An electron around a charged core in a ring with a Robin wall: local-energy bounds

In effective atomic units, H = −½∇² − 2/r acts in the 2D continuum region 3 < r < 6, with ψ = 0 at r = 3 and ∂ψ/∂r = 0.25ψ at r = 6. States go as e^(imφ). Bound E, the lowest level with m = −1, from both sides. Levels are counted within that sector.

Bounds, including intermediate ones, are rounded outwards (lower ones down, upper ones up). Gaps and shortfalls come from the printed numbers.

Since −2/r ≥ −2/3, and the lowest level without it is at least 0.0142, E ≥ −0.6525.

Put r = 3 + 3x and write the radial function as f(x). On 0 < x < 1,
  Hf = [−(1 + 2x + x²)f″ − (1 + x)f′ − (11 + 12x)f]/(18 + 36x + 18x²).
The boundary conditions are f(0) = 0 and f′(1) = (3/4)f(1). If f > 0 inside, E lies between the extremes of the local energy e = Hf/f (Barta). For e to stay finite, f needs f″(0) = −f′(0).

Degree 3 allows:
  f = x(6 − 3x + x²) = 6x − 3x² + x³,
  f′ = 6 − 6x + 3x²,
  f″ = −6 + 6x,
  (18 + 36x + 18x²)·Hf = −60x − 42x² + 16x³ − 12x⁴,
  e = (−30 − 21x + 8x² − 6x³)/(54 + 81x + 9x² − 9x³ + 9x⁴).
Expand both polynomials in x^j(1 − x)^(4 − j):
j | numerator | denominator | ratio
0 | −30 | 54 | −0.556
1 | −141 | 297 | −0.475
2 | −235 | 576 | −0.408
3 | −173 | 468 | −0.370
4 | −49 | 144 | −0.340
The denominators are positive, so f has no other zero and e is a weighted mean of the ratios. Rows 0 and 4 prove −0.556 ≤ E ≤ −0.340.

Degree 7 does better:
  f = x(48 − 24x − 18x² + 44x³ − 34x⁴ + 15x⁵ − 3x⁶) = 48x − 24x² − 18x³ + 44x⁴ − 34x⁵ + 15x⁶ − 3x⁷,
  f′ = 48 − 48x − 54x² + 176x³ − 170x⁴ + 90x⁵ − 21x⁶,
  f″ = −48 − 108x + 528x² − 680x³ + 450x⁴ − 126x⁵,
  (18 + 36x + 18x²)·Hf = −324x − 474x² + 96x³ + 108x⁴ − 168x⁵ − 24x⁶ + 36x⁸,
  e = (−54 − 79x + 16x² + 18x³ − 28x⁴ − 4x⁵ + 6x⁷)/(144 + 216x − 54x² − 48x³ + 108x⁴ − 27x⁵ − 21x⁶ + 27x⁷ − 9x⁸).
Expand both polynomials in x^j(1 − x)^(8 − j):
j | numerator | denominator | ratio
0 | −54 | 144 | −0.37500
1 | −511 | 1368 | −0.37354
2 | −2049 | 5490 | −0.37322
3 | −4569 | 12228 | −0.37365
4 | −6243 | 16698 | −0.37388
5 | −5405 | 14469 | −0.37356
6 | −2931 | 7824 | −0.37462
7 | −917 | 2436 | −0.37644
8 | −125 | 336 | −0.37202
Rows 7 and 8 prove −0.37644 ≤ E ≤ −0.37202. Subdivision sharpens that to −0.37500 ≤ E ≤ −0.37202, with e least at x = 0.

The next level in the sector is Δ ≈ 1.06 higher. Polynomials fitted to flatten e about a numerical solution's energy, checked exactly, give:
degree | lower | upper | gap/Δ | seconds
5 | −0.387 | −0.362 | 0.024 | 0.008
7 | −0.37411 | −0.37381 | 2.8e-4 | 0.01
9 | −0.3739665 | −0.3739627 | 3.6e-6 | 0.01
11 | −0.37396473 | −0.37396456 | 1.6e-7 | 0.02

At E ≈ −0.3740 the eigenfunction's series begins x − 0.5x² − 0.378x³ + 0.939x⁴ − 0.764x⁵, and f/48 begins x − 0.5x² − 0.375x³ + 0.917x⁴ − 0.708x⁵. The printed f of degree 7 has ⟨r⟩ ≈ 5.201, against 5.201 for the eigenfunction (both uncertified). Its bounds are 0.0028 Δ apart, while its mean energy is only 4.8e-8 Δ above E (from unrounded values). The comparison bound falls short of the best upper bound by 0.26 Δ (potential's minimum).

The sector's lowest level of H + g/r is concave in g, with slope ⟨1/r⟩. Local-energy bounds put it above −0.354446 at g = 0.1, above −0.393497 at g = −0.1 and below −0.373964 at g = 0. The two chords give 0.19518 ≤ ⟨1/r⟩ ≤ 0.19533.